28 spin-polarized electrons on Haldane's sphere at 2l = 34 with V₃ repulsion

N = 28 spin-polarized electrons share the 35 orbitals of one Landau level on a sphere, a finite shell with l = 17. That is one flux quantum below the value 2l = (5/4) N of the conjugate Laughlin ν = 4/5 state. With n_m the number of pairs of angular momentum 2l − m (m odd), and Haldane's pseudopotentials V_m as coefficients,
H = n₃.
Bound the ground-state energy E.

After allowing for any numerical error, bounds are rounded outwards (lower ones down, upper ones up), and the certificate's constant down. Gaps come from the printed numbers.

The 17 numbers n_m ≥ 0 sum to 378. Spread evenly over the pair states they give 40.02353, the mean energy of all 6,724,520 states. The occupations 00111111111111110001111111111111100 of the L_z orbitals give E ≤ 38.05770. An unrestricted determinant (0.9 s) gives E ≤ 37.81730. The best vector in 108,108 occupation states (560 s) gives E ≤ 37.80001. Gaps to the best upper bound are given as shares of the 2.22352 gained below that mean.

Minimizing ⟨H⟩ over mean n_m, under conditions that every state obeys, bounds E from below. The rank-k density multipole has the square G_k = 28 + 2 Σ R_k(m) n_m ≥ 0, where the 6j symbol in R_k(m) = 35(−1)^m{17 17 34−m; 17 17 k} makes it a polynomial in x = (34 − m)(35 − m)/612 − 1: R₁ = x, R₂ = (612 x² + x − 204)/407. The seven holes form h_m = n_m − (3/5) w_m ≥ 0 pairs in a channel of w_m states, so n₁ ≥ 201/5, n₃ ≥ 189/5, n₅ ≥ 177/5 and so on.
The G_k with k ≤ 8 leave the bound at the trivial 0.
With G₁, …, G₁₀ alone, the minimum 22.36306 has n₁ ≈ 46.06, n₃ ≈ 22.363066, n₅ ≈ 58.25, n₉ ≈ 71.60, n₁₁ ≈ 34.59, n₁₅ ≈ 36.99, n₁₇ ≈ 43.13, n₂₃ ≈ 13.96, n₂₅ ≈ 38.59 and n₃₃ ≈ 12.47, where R₁₀ ≈ −0.225, −0.040, −0.104, −0.140, −0.191, 0.198, −0.154, 0.320, 0.120, 0.820 and G₁ = G₂ = G₃ = G₅ = G₆ = G₇ = G₈ = G₉ = G₁₀ = 0. Dually, with rounded multipliers, every V_m ≥ 0.1962 + 0.4998 R₁ + 0.5005 R₂ + 0.2676 R₃ + 0.0030 R₅ + 0.2898 R₆ + 0.6409 R₇ + 0.7377 R₈ + 0.5333 R₉ + 0.2289 R₁₀, and Σ R_k n_m ≥ −14, so E ≥ 378·0.1962 − 14·3.7015 ≥ 22.34260.
Each row gives the bound, and the multipole that its minimum violates most, both from unrounded n_m.
conditions | E ≥ | gap | worst multipole | time
G_k, k ≤ 8 | 0.00000 | 1700% | G₉ = −194 | 2 ms
G_k, k ≤ 10 | 22.36306 | 694% | G₁₁ = −73 | 7 ms
G_k, k ≤ 12 | 26.68728 | 500% | G₁₅ = −84 | 10 ms
G_k, k ≤ 16 | 27.65741 | 456% | G₁₇ = −27 | 20 ms
G_k, k ≤ 20 | 27.88208 | 446% | G₂₃ = −15 | 20 ms
G_k, k ≤ 28 | 28.13568 | 435% | all ≥ 0 | 50 ms
all G_k, holes | 37.80000 | 0.00045% | all ≥ 0 | 1 s

A rounded certificate for the full linear program subtracts
h₃
from H, leaving the constant 37.80000000 and pair energies ≥ 0.00000000. So E ≥ 0 + 37.80000000 ≥ 37.80000.

In all, 37.80000 ≤ E ≤ 37.80001.

The mean n_m for m ≤ 19 at each optimum, and the structure factor from all the unrounded n_m (uncertified):
m | x | spread evenly | linear program | best trial
1 | 0.83 | 42.56 | 44.93 | 42.13
3 | 0.62 | 40.02 | 37.80 | 37.80
5 | 0.42 | 37.48 | 38.80 | 37.33
7 | 0.24 | 34.94 | 34.12 | 35.04
9 | 0.06 | 32.40 | 30.60 | 32.69
11 | −0.10 | 29.86 | 28.20 | 30.52
13 | −0.25 | 27.32 | 25.80 | 27.88
15 | −0.38 | 24.78 | 23.40 | 25.16
17 | −0.50 | 22.24 | 21.00 | 22.54
19 | −0.61 | 19.69 | 18.60 | 19.90
G_k/28 for k = 1, …, 12, linear program: 0, 0.70, 0.11, 0.09, 0.34, 0.16, 0, 0.20, 0, 0.11, 0.45, 0.002.
Best trial: 0.02, 0.13, 0.30, 0.29, 0.23, 0.20, 0.18, 0.17, 0.18, 0.22, 0.25, 0.26.

Adding ⟨H⟩ ≤ 37.80001 and extremizing each quantity proves that every ground state has 40.20 ≤ ⟨n₁⟩ ≤ 49.16, ⟨G₃⟩ ≤ 21.90 and G₁ ≤ 26.8. As L(L + 1) = 306 G₁, its angular momentum is L ≤ 90, out of a possible 98.